Bazley's bounds for two particles in a two-dimensional trap, with Rydberg-dressed repulsion

Two particles in ℝ² have H = ½(p₁² + p₂² + r₁² + r₂²) + V in oscillator units, with V = 30/(64 + r⁶) at distance r. E is the lowest level with relative angular momentum 0 (as for bosons) and an unexcited centre of mass.

Bounds are rounded outwards (lower ones down, upper ones up). Gaps come from the printed numbers.

Write the state as f(r) times the free exp(−r²/4). On f, H = 2 + K + V, and means ⟨…⟩ have the weight r exp(−r²/2). Here Krᵏ = k rᵏ − k² rᵏ⁻², so Kr² = −4 + 2r². ⟨Krᵏ⟩ = 0 gives ⟨r²⟩ = 2, ⟨r⁴⟩ = 8, ⟨r⁶⟩ = 48, ⟨r⁸⟩ = 384 and ⟨r¹⁰⟩ = 3840.

K has eigenfunctions f₀ = 1 and f₁ = 1 − (1/2)r², at 0 and 2, and ⟨f₁²⟩ = ⟨1 − r² + (1/4)r⁴⟩ = 1 − 2 + 2 = 1. If P projects on the first n, Schwarz's inequality gives Bazley's V ≥ P(PV⁻¹P)⁻¹P. K plus this smaller operator is an n × n matrix with all other levels untouched, so its levels are lower bounds. V⁻¹ = (64 + r⁶)/30 needs
⟨f₀|64 + r⁶|f₀⟩ = ⟨64 + r⁶⟩ = 64 + 48 = 112
⟨f₀|64 + r⁶|f₁⟩ = ⟨64 − 32r² + r⁶ − (1/2)r⁸⟩ = 64 − 64 + 48 − 192 = −144
⟨f₁|64 + r⁶|f₁⟩ = ⟨64 − 64r² + 16r⁴ + r⁶ − r⁸ + (1/4)r¹⁰⟩ = 688.
Normalized, V⁻¹ ≈ [[3.733, −4.800], [−4.800, 22.93]], which is inverted before rounding.
n = 1 gives the level 30/112 ≈ 0.268 < 2, so E − 2 ≥ 0.267.
For n = 2, inverting and adding K gives [[0.3665, 0.0767], [0.0767, 2.0597]], with lowest eigenvalue 1.2131 − √(0.8466² + 0.0767²) ≈ 0.363 < 4, so E − 2 ≥ 0.363.

Rayleigh–Ritz in the same functions gives upper bounds. Here are the bounds on E − 2, with gaps relative to V's shift of this level, about 0.381.
n | lower | upper | gap
1 | 0.267 | 0.388 | 32%
2 | 0.363 | 0.381 | 4.7%
4 | 0.3767 | 0.3809 | 1.1%
8 | 0.38034 | 0.38075 | 0.11%
16 | 0.380712 | 0.380740 | 0.0073%
32 | 0.38073939 | 0.38073952 | 3.4×10⁻⁵%
Inner projections and Rayleigh–Ritz on 24 powers of r, odd ones included (0.28 s), give 0.380739433 ≤ E − 2 ≤ 0.380739518. Altogether 2.380739433 ≤ E ≤ 2.380739518.